Which orbitals give the best lower bound from a few operators: 6 electrons in 6 orbitals of nitrosomethane with its N–O bond stretched to 2.85 Å

Nitrosomethane (CH₃NO, SMILES CN=O), with its N–O bond stretched from 1.21 to 2.85 Å. Its heavy atoms lie in the xy plane. Bond lengths in Å: C–H5 1.09. We keep 6 electrons in 6 localized RHF/6-31G* orbitals, and freeze the other 18. Filled in the mean field: 1 = σ(C–H5), 2 = p(N), 3 = pz(O). Empty: 4 = pz(N), 5 = p(O), 6 = σ*(C–H5).

Let a_p and b_p remove an up and a down electron from orbital p, and E_pq = a_p†a_q + b_p†b_q. Then H = Σ h_pq E_pq + ½ Σ (pq|rs) (E_pq E_rs − δ_qr E_ps) is defined by these rounded integrals, with h_pq = h_qp and (pq|rs) = (qp|rs) = (rs|pq). Any others are set to zero. That can drop small repulsion integrals, apart from their mean field, which we add to h. With that and the rounding, this H is only a model of the active space. Energies are in millihartree.
h11 = −2209, h22 = −2038, h33 = −1982, h44 = −2012, h55 = −2002, h66 = −1311, h12 = 39, h13 = −1, h14 = −42, h15 = 5, h16 = −93, h24 = 5, h25 = 2, h26 = −6, h34 = −2, h46 = −51, h56 = −1
(11|11) = 678, (11|22) = 287, (11|33) = 127, (11|44) = 302, (11|55) = 131, (11|66) = 628, (22|22) = 657, (22|33) = 190, (22|44) = 616, (22|55) = 207, (22|66) = 279, (33|33) = 801, (33|44) = 179, (33|55) = 717, (33|66) = 126, (44|44) = 716, (44|55) = 193, (44|66) = 292, (55|55) = 792, (55|66) = 130, (66|66) = 632
(12|12) = 2, (14|14) = 18, (16|16) = 153, (24|24) = 33, (25|25) = 10, (26|26) = 3, (35|35) = 40, (46|46) = 5
(11|12) = 5, (11|14) = −58, (11|15) = 6, (11|24) = −4, (11|25) = 16, (11|26) = −14, (11|34) = 2, (11|46) = −3, (11|56) = −3, (22|12) = −7, (22|14) = 45, (22|16) = 37, (22|25) = 49, (22|26) = 23, (22|34) = 3, (22|46) = −7, (22|56) = 4, (33|14) = 7, (33|15) = −6, (33|16) = 10, (33|25) = −43, (33|26) = 3, (33|34) = −8, (44|12) = −6, (44|14) = 56, (44|16) = 39, (44|25) = 47, (44|26) = 21, (44|34) = 4, (44|46) = −8, (44|56) = 4, (55|14) = 8, (55|15) = −6, (55|16) = 11, (55|25) = −48, (55|26) = 3, (55|34) = −7, (55|46) = −2, (66|12) = 5, (66|14) = −53, (66|15) = 5, (66|16) = −15, (66|24) = −3, (66|25) = 15, (66|26) = −15, (66|34) = 2, (66|56) = −3
(12|14) = −2, (12|16) = −6, (12|24) = 5, (14|16) = 4, (14|25) = 4, (14|26) = 5, (16|24) = 2, (16|25) = 3, (16|26) = 4, (16|46) = −24, (16|56) = 2, (23|35) = −3, (24|45) = 4, (24|46) = 2, (25|26) = 2

E₀ is the lowest energy of this finite-basis H for 6 electrons with total spin 0. ⟨H⟩ is linear in the moments γ_pq = ⟨E_pq⟩ and Γ(pq|rs) = ⟨E_pq E_rs⟩ − δ_qr γ_ps, the spin-free one- and two-electron reduced density matrices (RDMs). As H is real, we can take the state to be real, with γ_pq = γ_qp and Γ(pq|rs) = Γ(rs|pq) = Γ(qp|sr). Minimizing ⟨H⟩ over all values of the moments that meet a chosen set of necessary conditions is a semidefinite program, and gives a lower bound (the variational 2-RDM method, or bootstrap).

Our operators are the excitations E_pq, the triplet excitations M_pq = √6 b_p†a_q, the singlet pairs S_pq = b_q a_p + b_p a_q, the triplet pairs T_pq = √6 a_q a_p, the hole pairs S† and T†, and c_p = √2 a_p and c†. The square roots only clear fractions. Averaging a state over all directions of its spin leaves γ and Γ unchanged, so we always do so, for trial states too. Then γ and Γ determine the averages of our operators' products. Normal ordering gives
⟨E_pq†E_rs⟩ = δ_pr γ_qs + Γ(qp|rs)
⟨S_pq†S_rs⟩ = Γ(pr|qs) + Γ(ps|qr)
For holes, add 2δ_pq w_rs + 2δ_rs w_pq − δ_ps w_rq − δ_rq w_ps to each Γ(pq|rs), where w = δ − γ.

The N-representability conditions that we impose are:
- Sum rules, two for the number of electrons and one for the total spin: Σ γ_pp = 6, Σ_r Γ(pq|rr) = 5γ_pq and Σ_r Γ(pr|rq) = −γ_pq.
- Box bounds: 0 ≤ γ_pp ≤ 2, 0 ≤ Γ(pp|qq) ≤ 4, and any other γ is within ±1 and Γ within ±2.
- ⟨A†A⟩ ≥ 0 for each single operator A above.
- The square O†O has ⟨O†O⟩ ≥ 0 for every real combination O of the operators in a chosen basis, so that their moment matrix ⟨A†B⟩ is positive semidefinite. It has a block for each type of operator, and the constant 1 counts as type E. Complete blocks give the P (S, T), Q (S†, T†) and G (E, M) conditions.

This H is small enough to diagonalize, so we do that first. To make a trial state, we take the main kets of the exact lowest state, and optimize and round their amplitudes. This trial state, which we don't normalize, gives an upper bound. In its kets, pq creates the singlet pair a_p†b_q† + a_q†b_p†, and pp creates a_p†b_p†.
ψ = 200|11 25 34⟩ + 100|11 24 35⟩ − 40|11 22 34⟩ + 18|11 25 36⟩ − 18|25 34 66⟩ + 10|11 34 55⟩ + 10|15 22 34⟩ + 9|11 26 35⟩ − 9|24 35 66⟩ + 6|11 25 33⟩ + 5|14 22 35⟩ − 5|15 23 44⟩ − 4|11 22 36⟩ − 4|13 25 66⟩ + 4|22 34 66⟩ − 2|12 35 44⟩ − 2|12 35 66⟩ + 2|14 25 36⟩ + |14 26 35⟩ + |15 22 36⟩ − |22 34 56⟩
Its energy is U ≈ −8107.317. The orbitals hold 1.98, 1.03, 1.00, 0.99, 0.98 and 0.02 electrons. By the gap we mean U minus the lower bound, and by a gain or loss a rise or fall of the lower bound. We also solve with complete blocks beforehand, and use that bound and E₀ to judge our progress and decide when to stop.

We start with an empty basis. The bound is then −13161.

A complete block is the same condition in any orbitals, but a few operators are not, and nor are the box bounds. We add up to 20 operators in these orbitals, and then start again in atom-centred orbitals that span the same space. To set that budget, we made a first run in each set of orbitals, not shown here. Each could go past 8 operators while its gap was still large, but had to stop once it had 20 or more. They added 20 and 20 respectively, and both were cut off with their gaps still large. We took the smallest number, but at least 8. At each step we look for single operators or small groups that would rule out the current minimizer, and shortlist them, mainly by cheap estimates that use ψ. We try each candidate by solving again, and keep the one that raises the bound most per operator. Those that we show or work through are picked afterwards: the winner, and a sample that favours large gains and violations. Choices are made before rounding, and ties or very near ties are broken arbitrarily. Gains, losses and computed bounds follow from the rounded gaps, so a very small gain or loss shows as zero. Moments, matrix entries, weights and other diagnostics are each rounded from unrounded values, so they can disagree in the last digits, or show as zero when small. Numbers are computed in floating point unless they are called proved. Proved bounds are rounded outwards, and the windows between them come from the printed numbers. By the minimizer we mean the optimal moments, taken near their analytic centre if they aren't unique.

Step 1. The gap is 5054. We try 12 candidates, and show 4.
The off-diagonal moments that lower the minimizer's energy most, relative to ψ, are Γ(16|16) = −2 (−0.18 in ψ; coefficient 153 in ⟨H⟩, counting every term with this moment), Γ(11|14) = 2 (−0.02 in ψ; coefficient −116 in ⟨H⟩) and Γ(14|44) = −2 (−0.02 in ψ; coefficient 112 in ⟨H⟩).
Gains from some candidates: M12 and M16 → 72; M16 and M46 → 315; M16 and M61 → 278; S25† and S55† → 344.
A larger group can help where its members can't. So when progress is slow, we may also add many of a block's operators at once, and repeatedly drop those that the certificate needs least. Of the groups along the way that are small enough for one step (never over 14) and keep over 15% of the gain that the pruning starts with, we take the one that gains most per operator. Blocks that are hardly violated or lack fewer than four operators are left out. A dash means that the operators added gain too little to be worth pruning, or that pruning left no such group.
block | lowest eigenvalue if complete | missing operators | gain from all | group left by pruning | its gain | per operator
E | −24 | 37 | 5019 | 1, E11, E14, E16, E22, E25, E44, E61, E66 | 3316 | 368
M | −37 | 36 | 3483 | M16, M46, M61 | 640 | 213
S | −19 | 21 | 2662 | S11, S14, S16, S22, S25, S44, S46, S55, S66 | 1705 | 189
S† | −18 | 21 | 2748 | S11†, S14†, S25†, S44†, S55†, S66† | 1200 | 200
T | −6.3 | 15 | 265 | – | – | –
T† | −8.4 | 15 | 340 | – | – | –
c | −1.1 | 6 | 177 | – | – | –
c† | −1.8 | 6 | 144 | – | – | –
We keep the constant, E11, E14, E16, E22, E25, E44, E61 and E66.

In tables, O combines the new operators, and perhaps some already in the basis, so that its square has a negative average at the minimizer.

Steps 2 to 7, showing only what we keep:
step | gap | add | O | ⟨O†O⟩ | in ψ | gain
2 | 1738 | E26 | E26 + 0.9 E22 | −4.3 | 0.88 | 360
3 | 1378 | E46 | E46 − 0.8 E44 | −4.2 | 0.51 | 336
4 | 1042 | E12 | E12 − 0.7 E22 + 0.6 E11 | −6.1 | 0.21 | 193
5 | 849 | E15 | E15 + E66 | −3.9 | 0.05 | 100
6 | 749 | E34 | E66 + 0.9 E34 + 0.7 E22 | −4.0 | 1.9 | 89
7 | 660 | E24, E42 | E24 + 0.9 E22 + 0.9 E42 | −11 | 0.9 | 175

The dual solution is a certificate: it writes ⟨H⟩ as the bound plus nonnegative terms, such as weighted squares. A term's slack is its value in ψ, so the slacks add up to the gap and show where the bound, or ψ, falls short. In a tight certificate, an operator's square can therefore have a large weight only if the operator nearly annihilates ψ. A certificate's split into squares isn't unique, so squares that we quote in different places can come from different splits.

Step 8. The gap is 485. We try 27 candidates, and show 13.
Terms with most slack, taking at most one from each block: 40(2 + Γ(35|35)) has 80; the square of E46 − 0.42 E12 − 0.26 E16 − 0.25 E66 + … with weight 89 has 37; 18(2 + Γ(14|14)) has 36.
(a) The minimizer has Γ(35|35) = −2 (0.00 in ψ; coefficient 40 in ⟨H⟩), γ33 = 1, γ55 = 1.23, Γ(33|33) = 0 and Γ(55|55) = 0.46. For O = S33† + S55†,
⟨O†O⟩ = [4 − 4γ33 + 2Γ(33|33)] + [4 − 4γ55 + 2Γ(55|55)] + 4Γ(35|35) = 0.00 + 0.00 − 8.00 = −8.00, against 0.10 in ψ.
Adding S33† and S55† would constrain Γ(35|35), whose box-bound term has slack 80. They gain 80.
(b) The minimizer has Γ(56|66) = 2 (0.00 in ψ; coefficient −6 in ⟨H⟩), Γ(16|65) = −2 (0.00 in ψ; coefficient 4 in ⟨H⟩), γ66 = 0.08, Γ(16|61) = 0.07, Γ(16|66) = 0.00, Γ(56|65) = −0.08 and Γ(66|66) = 0. For O = E56 + 0.7 E16 − 0.7 E66,
⟨O†O⟩ = [γ66 + Γ(56|65)] + 0.49[γ66 + Γ(16|61)] + 0.49[γ66 + Γ(66|66)] + 1.4Γ(16|65) − 1.4Γ(56|66) − 0.98Γ(16|66) = 0.00 + 0.07 + 0.04 − 2.80 − 2.80 + 0.00 = −5.49, against 0.05 in ψ.
Adding E56 would constrain Γ(56|66), Γ(11|56), Γ(44|56), Γ(22|56) and 2 more, whose box-bound terms have slack 14 + 14 + 14 + 14 + 16 = 72. It gains 85.
(c) The minimizer has Γ(14|25) = −2 (0.00 in ψ; coefficient 8 in ⟨H⟩), Γ(25|26) = −2 (0.00 in ψ; coefficient 4 in ⟨H⟩), γ22 = 0.85, γ44 = 0.94, Γ(14|41) = −0.88, Γ(14|62) = 0.00, Γ(25|52) = 0.68 and Γ(26|62) = −0.07. For O = E52 + 0.9 E14 + 0.9 E26,
⟨O†O⟩ = [γ22 + Γ(25|52)] + 0.81[γ44 + Γ(14|41)] + 0.81[γ66 + Γ(26|62)] + 1.8Γ(14|25) + 1.8Γ(25|26) + 1.62Γ(14|62) = 1.53 + 0.05 + 0.01 − 3.60 − 3.60 + 0.00 = −5.61, against 1.5 in ψ.
Adding E52 would constrain Γ(25|25), Γ(14|25), Γ(25|26), γ25 and Γ(11|25), whose box-bound terms have slack 20 + 16 + 8 + 5 + 1 = 50. It gains 67.
Gains from other candidates: E31 → 0; E36 → 0; E41 → 85; E54 → 36; E62 → 39; E64 → 30; E65 → 70; M35 and M53 → 55; S33 and S55 → 70; S11† and S44† → 36.
We keep E56, which moves an electron from σ*(C–H5) to p(O). Since E56 takes an electron from the nearly empty σ*(C–H5), it nearly annihilates ψ, and its square averages to only 0.021 there. The new certificate has E56 in the square of E56 + 0.06 E22 + 0.06 E44 − 0.05 + …, with weight 62, and its cross terms with E56 supply all of the coefficient 8 of Γ(44|56) in ⟨H⟩.

Step 9. The gap is 400. We try 26 candidates, and show 9.
(a) The minimizer has Γ(16|33) = 2 (−0.01 in ψ; coefficient 20 in ⟨H⟩), γ11 = 1.90, γ33 = 1.02, γ66 = 0.08, Γ(16|16) = −0.53, Γ(16|61) = 0.07 and Γ(33|33) = 0.04. For O = E16 − E33 + 0.6 E61,
⟨O†O⟩ = [γ66 + Γ(16|61)] + [γ33 + Γ(33|33)] + 0.36[γ11 + Γ(16|61)] − 3.2Γ(16|33) + 1.2Γ(16|16) = 0.15 + 1.06 + 0.71 − 6.40 − 0.64 = −5.12, against 1.5 in ψ.
Adding E33 would constrain Γ(16|33) and Γ(33|34), whose box-bound terms have slack 4 + 4 = 8. It gains 20.
(b) The minimizer has Γ(46|46) = −2 (0.00 in ψ; coefficient 5 in ⟨H⟩), γ44 = 0.98 and Γ(46|64) = 0.08. For O = E46 + 0.8 E64,
⟨O†O⟩ = [γ66 + Γ(46|64)] + 0.64[γ44 + Γ(46|64)] + 1.6Γ(46|46) = 0.16 + 0.68 − 3.20 = −2.36, against 0.64 in ψ.
Adding E64 would constrain Γ(46|46), whose box-bound term has slack 10. It gains 30.
(c) The minimizer has Γ(14|14) = −2 (0.00 in ψ; coefficient 18 in ⟨H⟩), Γ(14|26) = −2 (0.00 in ψ; coefficient 10 in ⟨H⟩), Γ(14|41) = −0.94, Γ(14|62) = 0.00 and Γ(26|62) = −0.07. For O = E41 + 0.8 E14 + 0.8 E26,
⟨O†O⟩ = [γ11 + Γ(14|41)] + 0.64[γ44 + Γ(14|41)] + 0.64[γ66 + Γ(26|62)] + 1.6Γ(14|14) + 1.6Γ(14|26) + 1.28Γ(14|62) = 0.96 + 0.03 + 0.01 − 3.20 − 3.20 + 0.00 = −5.40, against 1.0 in ψ.
Adding E41 would constrain Γ(14|14), Γ(14|26), Γ(14|25) and Γ(12|14), whose box-bound terms have slack 36 + 20 + 16 + 8 = 80. It gains 86.
Gains from other candidates: E31 → 0; E32 → 0; E55 → 20; M35 and M53 → 56; S33 and S55 → 71; S33† and S55† → 80.
We keep E41, which moves an electron from σ(C–H5) to pz(N). The new certificate has E41 in the square of E44 + 0.96 E22 + 0.48 E14 + 0.26 E41 − 2.09 + …, with weight 73, and its cross terms with E41 supply all of the coefficient 18 of Γ(14|14) in ⟨H⟩.

Step 10. The gap is 314. We try 25 candidates, and show 7.
Terms with most slack: 40(2 + Γ(35|35)) has 80; 14(2 + Γ(24|45)) has 27; the square of E46 − 0.77 E16 − 0.49 E11 + 1.3 + … with weight 122 has 27.
Off the diagonal, the energy is lowered most by Γ(25|55) = 2 (0.05 in ψ; coefficient −96 in ⟨H⟩), Γ(35|35) = −2 (0.00 in ψ; coefficient 40 in ⟨H⟩), Γ(25|33) = 0.46 (−0.15 in ψ; coefficient −86 in ⟨H⟩) and Γ(16|16) = −0.52 (−0.18 in ψ; coefficient 153 in ⟨H⟩).
add | O | ⟨O†O⟩ | in ψ | gain
E45 | E24 + 0.9 E45 | −2.6 | 1.2 | 26
E52 | E26 + 0.7 E52 | −2.1 | 0.75 | 52
E54 | E42 + 0.9 E54 | −3.0 | 1.2 | 39
E55 | E14 + E55 − 0.9 E46 | −5.7 | 0.81 | 20
E62 | E26 + 0.8 E62 | −2.7 | 0.65 | 21
M35, M53 | M53 − 0.9 M35 | −7.6 | 3.6 | 56
S33, S55 | S33 + 0.9 S55 | −6.4 | 0.01 | 70
We keep E52, which moves an electron from p(N) to p(O).

Step 11. The gap is 261.5. We try 18 candidates, and show 9.
(a) The minimizer has Γ(24|45) = −2 (−0.05 in ψ; coefficient 8 in ⟨H⟩), γ22 = 1.03, γ25 = −0.46, γ55 = 1, Γ(24|42) = −0.95 and Γ(45|54) = −0.10. For O = E42 + 0.8 E45,
⟨O†O⟩ = [γ22 + Γ(24|42)] + 0.64[γ55 + Γ(45|54)] + 1.6[γ25 + Γ(24|45)] = 0.08 + 0.58 − 3.94 = −3.28, against 0.66 in ψ.
Adding E45 would constrain Γ(24|45) and Γ(24|54), whose box-bound terms have slack 27 + 16 = 43. It gains 46.3.
(b) The minimizer has Γ(14|55) = −1.95 (−0.02 in ψ; coefficient 16 in ⟨H⟩), Γ(46|55) = 2 (0.09 in ψ; coefficient −4 in ⟨H⟩), γ44 = 0.97, γ66 = 0.07, Γ(14|41) = −0.94, Γ(14|64) = 0.01, Γ(46|64) = 0.07 and Γ(55|55) = 0. For O = E55 + 0.8 E14 − 0.8 E46,
⟨O†O⟩ = [γ55 + Γ(55|55)] + 0.64[γ44 + Γ(14|41)] + 0.64[γ66 + Γ(46|64)] + 1.6Γ(14|55) − 1.6Γ(46|55) − 1.28Γ(14|64) = 1.00 + 0.02 + 0.09 − 3.12 − 3.20 − 0.01 = −5.22, against 0.83 in ψ.
Adding E55 would constrain Γ(46|55) and Γ(34|55), whose box-bound terms have slack 8 + 4 = 12. It gains 29.6.
(c) For O = E24 + 0.8 E54,
⟨O†O⟩ = [γ44 + Γ(24|42)] + 0.64[γ44 + Γ(45|54)] + 1.6Γ(24|45) = 0.02 + 0.56 − 3.20 = −2.62, against 0.87 in ψ.
Adding E54 would constrain Γ(24|45) and Γ(24|54), whose box-bound terms have slack 27 + 16 = 43. It gains 40.7.
Gains from other candidates: E13 → 1.9; E33 → 29.6; E35 → 0.0; E36 → 0.0; E43 → 3.9; E64 → 33.7.
We keep E45, which moves an electron from p(O) to pz(N).

With 20 operators added, the bound is −8322.5 and the gap is 215.2.

The sum-of-squares certificate for the conditions that we chose, rounded to rational numbers and verified in exact arithmetic, proves E₀ ≥ −8322.6. These are some of its main squares:
weight | operator | slack
554 | E11 + 0.97 E66 + 0.64 E44 − 3.19 + … | 3
291 | E22 + 0.88 E44 + 0.22 E14 − 1.8 + … | 4
281 | E16 + 0.27 E61 − 0.08 E46 − 0.04 E66 + … | 18
To see why E44 and the constant go together, note that E44|11 25 34⟩ = |11 25 34⟩. So this ket of ψ is annihilated by E44 − 1. Its square averages to 0.010 in ψ, against 1.0 for E44 alone.
Since E16 puts an electron into the nearly full σ(C–H5), it nearly annihilates ψ, and its square averages to only 0.016 there.

With the trial state, we have proved −8322.6 ≤ E₀ ≤ −8107.3, a window of 215.3. Our earlier diagonalization gave E₀ ≈ −8107.7, so the lower bound is off by 214.9 and the upper by 0.4.

Now take atom-centred orbitals. In terms of the first set of orbitals χ, they are:
1 = sp(C→H5) ≈ 0.74χ1 − 0.11χ4 + 0.66χ6
2 = s(H5) ≈ 0.65χ1 − 0.09χ4 − 0.75χ6
3 = p(N) ≈ 0.99χ2 + 0.10χ5 + 0.06χ6
4 = pz(O) ≈ χ3
5 = pz(N) ≈ 0.14χ1 + 0.99χ4
6 = p(O) ≈ −0.10χ2 + 0.99χ5
The integrals are rounded afresh, so E₀ may change a little:
h11 = −1894, h22 = −1611, h33 = −2035, h44 = −1985, h55 = −2028, h66 = −2006, h12 = −429, h13 = 48, h15 = −88, h16 = 2, h23 = −4, h25 = −5, h35 = 7, h36 = 4, h45 = −2
(11|11) = 794, (11|22) = 494, (11|33) = 319, (11|44) = 136, (11|55) = 324, (11|66) = 139, (22|22) = 820, (22|33) = 242, (22|44) = 116, (22|55) = 244, (22|66) = 118, (33|33) = 670, (33|44) = 187, (33|55) = 628, (33|66) = 198, (44|44) = 801, (44|55) = 180, (44|66) = 720, (55|55) = 731, (55|66) = 189, (66|66) = 800
(12|12) = 15, (13|13) = 2, (15|15) = 2, (35|35) = 35, (46|46) = 40
(11|12) = 5, (11|13) = 10, (11|15) = −5, (11|16) = −2, (11|35) = −2, (22|12) = 28, (22|13) = 5, (22|25) = −4, (22|35) = −3, (33|12) = −3, (33|13) = −2, (33|15) = −5, (33|23) = −3, (33|25) = 2, (33|36) = 4, (44|26) = 2, (44|36) = 10, (44|45) = −3, (55|12) = −4, (55|15) = −7, (55|23) = −3, (55|25) = 2, (55|36) = 4, (66|26) = 2, (66|36) = 11, (66|45) = −2

As before, we first diagonalize H, solve with complete blocks, and make a trial state:
ψ = 20|12 36 45⟩ + 19|11 36 45⟩ + 14|22 36 45⟩ + 10|12 35 46⟩ + 9|11 35 46⟩ + 7|22 35 46⟩ − 3|14 36 55⟩ − 3|24 36 55⟩ − 2|11 24 36⟩ − 2|11 45 66⟩ − 2|12 45 66⟩ + |11 26 45⟩ − |13 46 55⟩ + |14 22 36⟩ − |22 45 66⟩ − |23 46 55⟩ + |26 33 45⟩
Its energy is U ≈ −8105.361. The orbitals hold 1.12, 0.87, 0.99, 1.00, 1.01 and 1.01 electrons.

With the same starting basis, the bound is −10549.

Step 1. The gap is 2444. We try 13 candidates, and show 4.
Off the diagonal, the energy is lowered most by γ15 = 1 (0.12 in ψ; coefficient −176 in ⟨H⟩), Γ(12|22) = −2 (0.41 in ψ; coefficient 56 in ⟨H⟩), γ13 = −1 (−0.03 in ψ; coefficient 96 in ⟨H⟩) and Γ(46|46) = −2 (0.00 in ψ; coefficient 40 in ⟨H⟩).
Gains from some candidates: M21 and M22 → 102; M23 and M25 → 12; S12 and S22 → 102; S12† and S22† → 158.
We again try pruning whole blocks.
block | lowest eigenvalue if complete | missing operators | gain from all | group left by pruning | its gain | per operator
E | −14 | 37 | 2394 | 1, E11, E22, E33, E55 | 1238 | 248
M | −23 | 36 | 1305 | M14, M16, M24, M26, M41, M42, M61, M62 | 356 | 45
S | −14 | 21 | 691 | S11, S12, S13, S14, S15, S16, S22, S23, S24, S25, S26, S55 | 299 | 25
S† | −14 | 21 | 723 | S12†, S22† | 158 | 79
T | −7.0 | 15 | 234 | T12, T13, T14, T15, T16, T23, T24, T25, T26, T34, T35, T45, T46, T56 | 162 | 12
T† | −6.5 | 15 | 212 | T12†, T13†, T14†, T15†, T16†, T23†, T24†, T25†, T26†, T34†, T35†, T36†, T45†, T56† | 207 | 15
c | −1.5 | 6 | 34 | – | – | –
c† | −1.3 | 6 | 46 | – | – | –
We keep the constant, E11, E22, E33 and E55.

Steps 2 to 10, showing only what we keep:
step | gap | add | O | ⟨O†O⟩ | in ψ | gain
2 | 1206 | E12 | E12 + 0.7 E22 − 0.7 E33 | −5.6 | 0.88 | 209
3 | 997 | E21 | E21 + 0.8 E12 − 0.8 E22 | −5.2 | 1.3 | 140
4 | 857 | E63 | E33 + E63 − 0.8 E11 | −4.8 | 2.0 | 76
5 | 781 | E13 | E13 + 0.8 E11 | −3.8 | 1.4 | 62
6 | 719 | E31 | E31 + 0.9 E13 + 0.9 E33 | −6.1 | 1.6 | 63
7 | 656 | E51 | E51 − 0.9 E55 | −4.5 | 1.0 | 69
8 | 587 | E15 | E15 − 0.8 E11 + 0.8 E51 | −5.6 | 1.5 | 134
9 | 453 | E35, E53 | E35 + E53 − 0.8 E22 | −10 | 0.8 | 108
10 | 345 | E36 | E33 + E36 + 0.8 E31 | −3.4 | 2.6 | 41

Step 11. The gap is 304. We try 25 candidates, and show 10.
Off the diagonal, the energy is lowered most by Γ(46|46) = −2 (0.00 in ψ; coefficient 40 in ⟨H⟩), γ15 = 0.52 (0.12 in ψ; coefficient −176 in ⟨H⟩) and Γ(36|66) = −2 (−0.10 in ψ; coefficient 22 in ⟨H⟩).
add | O | ⟨O†O⟩ | in ψ | gain
E14 | E14 − 0.8 E15 + 0.5 E11 − 0.4 E51 | −0.25 | 1.1 | 0
E25 | E25 − 0.7 E22 + 0.7 E33 | −5.5 | 0.75 | 30
E25, E32, E52 | E33 − 0.9 E22 + 0.8 E25 + 0.8 E52 − 0.7 E32 | −16 | 1.2 | 84
E26 | E26 + 0.9 E21 − 0.9 E22 | −1.7 | 0.67 | 9
E43 | E53 + 0.5 E43 + 0.3 E13 | −0.23 | 0.39 | 0
E44 | E44 − 0.9 E63 − 0.8 E36 | −3.4 | 3.5 | 7
E52 | E52 − 0.7 E22 + 0.7 E33 | −5.3 | 0.66 | 30
M46, M64 | M46 − M64 | −8.3 | 4.0 | 53
S44, S66 | S44 + S66 | −7.7 | 0.02 | 75
S44†, S66† | S44† + S66† | −8.0 | 0 | 80
We keep S44† and S66†.

Step 12. The gap is 224.3. We try 30 candidates, and show 8.
Terms with most slack: the square of E11 + 0.8 E55 + 0.73 E33 − 2.51 + … with weight 91 has 25; the square of S23 with weight 39 has 17; the square of S25 with weight 38 has 16.
Off the diagonal, the energy is lowered most by γ15 = 0.52 (0.12 in ψ; coefficient −176 in ⟨H⟩), Γ(36|66) = −2 (−0.10 in ψ; coefficient 22 in ⟨H⟩), γ13 = −0.30 (−0.03 in ψ; coefficient 96 in ⟨H⟩) and Γ(22|25) = 2 (0.02 in ψ; coefficient −8 in ⟨H⟩).
add | O | ⟨O†O⟩ | in ψ | gain
E14 | E14 − 0.8 E15 + 0.5 E11 − 0.4 E51 | −0.25 | 1.1 | 0.0
E25 | E25 − 0.7 E22 + 0.7 E33 | −5.5 | 0.75 | 30.6
E26 | E26 + 0.9 E21 − 0.9 E22 | −1.7 | 0.67 | 9.0
E41 | E41 + 0.7 E51 − 0.4 E55 | −0.48 | 0.89 | 0.0
E52 | E52 − 0.7 E22 + 0.7 E33 | −5.3 | 0.66 | 30.2
E65 | E35 − 0.4 E65 − 0.3 E31 | −0.16 | 0.18 | 0.0
M22, M52 | M22 + M52 | −8.1 | 3.0 | 10.7
S22, S25 | S25 − 0.9 S22 | −6.8 | 0.84 | 15.9
We keep E25, which moves an electron from pz(N) to s(H5).

Step 13. The gap is 193.7. We try 31 candidates, and show 7.
Slack in each block or other part of the certificate, leaving out any that rounds to zero: box bounds 76, single operators 41, E 77.
(a) The minimizer has Γ(23|33) = 2 (−0.01 in ψ; coefficient −6 in ⟨H⟩), γ22 = 0.91, γ23 = 0.10, γ33 = 0.98, Γ(23|32) = −0.88 and Γ(33|33) = 0.06. For O = E32 − 0.8 E33,
⟨O†O⟩ = [γ22 + Γ(23|32)] + 0.64[γ33 + Γ(33|33)] − 1.6[γ23 + Γ(23|33)] = 0.03 + 0.67 − 3.36 = −2.66, against 1.1 in ψ.
Adding E32 gains 23.1.
(b) The minimizer has Γ(15|52) = 0.04 (−0.48 in ψ; coefficient 0 in ⟨H⟩), Γ(25|52) = −0.83 (−0.44 in ψ; coefficient 0 in ⟨H⟩), γ11 = 1.09, γ12 = 0.97 and Γ(15|51) = 0.08. For O = E52 − 0.6 E51,
⟨O†O⟩ = [γ22 + Γ(25|52)] + 0.36[γ11 + Γ(15|51)] − 1.2[γ12 + Γ(15|52)] = 0.08 + 0.42 − 1.21 = −0.71, against 0.064 in ψ.
Adding E52 gains 30.4.
Gains from other candidates: E54 → 7.6; M11 and M16 → 6.8; M44 and M54 → 9.8; S23 and S33 → 12.0; S16† → 0.0.
We keep E52, which moves an electron from s(H5) to pz(N). The operator E52 − 0.9 E51 takes an electron from the antibonding combination of s(H5) and sp(C→H5), φ2 − 0.9φ1 (where φ_p is orbital p), which holds only 0.03 electrons. So its square averages to only 0.029 in ψ, against 0.44 for E52 alone. The new certificate has E52 in the square of E52 + 0.83 E12 − 0.57 E51 − 1.53 + …, with weight 20.

Step 14. The gap is 163.3. We try 24 candidates, and show 10.
Off the diagonal, the energy is lowered most by γ15 = 0.38 (0.12 in ψ; coefficient −176 in ⟨H⟩), Γ(36|66) = −2 (−0.10 in ψ; coefficient 22 in ⟨H⟩), γ13 = −0.24 (−0.03 in ψ; coefficient 96 in ⟨H⟩) and Γ(23|33) = 2 (−0.01 in ψ; coefficient −6 in ⟨H⟩).
add | O | ⟨O†O⟩ | in ψ | gain
E14 | E14 − 0.9 E15 − 0.6 E25 + 0.4 E11 − 0.3 E51 | −0.26 | 0.68 | 0.0
E16 | E16 − 0.7 E11 + 0.7 E33 | −2.9 | 0.65 | 7.2
E23 | E23 − 0.8 E55 | −2.5 | 1.2 | 22.4
E26 | E26 + 0.8 E21 − 0.8 E22 | −1.6 | 0.65 | 9.1
E32 | E32 − 0.8 E55 | −2.6 | 1.1 | 23.5
E43 | E53 + 0.4 E43 | −0.13 | 0.24 | 0.0
E45 | E45 + 0.9 E55 − 1.1 | −1.8 | 1.6 | 12.1
S16† | S66† + 0.9 S16† | −1.6 | 0.36 | 0.0
S33† | S33† + S66† | −5.3 | 0.03 | 3.6
S45† | S44† − 0.7 S45† | −2.2 | 0.73 | 4.3
We keep E32, which moves an electron from s(H5) to p(N).

With 20 operators added, the bound is −8245.2 and the gap is 139.8.

The sum-of-squares certificate for the conditions that we chose, rounded to rational numbers and verified in exact arithmetic, proves E₀ ≥ −8245.3. These are some of its main squares:
weight | operator | slack
673 | E22 + 0.58 E11 + 0.49 E55 − 2.49 + … | 4
414 | E11 + 0.42 E33 + 0.41 E55 − 1.86 + … | 11
324 | E55 + 0.81 E33 − 0.14 E51 − 1.67 + … | 5
The sum E11 + E22 counts the electrons in sp(C→H5) and s(H5) together, and that number fluctuates much less than its parts: its variance is 0.020 in ψ, against 0.39 for E22 alone.

With the trial state, we have proved −8245.3 ≤ E₀ ≤ −8105.3, a window of 140.0. Our earlier diagonalization gave E₀ ≈ −8112.8, so the lower bound is off by 132.5 and the upper by 7.5.

Each set of orbitals has its own trial state, and complete blocks would leave them gaps of 2.784 and 9.47. So to compare them, we give how far each gap is above that:
operators added, at most | localized orbitals | atom-centred orbitals
0 | 5051 | 2435
4 | 5051 | 2435
8 | 5051 | 772
12 | 846 | 444
16 | 482 | 295
20 | 212.4 | 130.3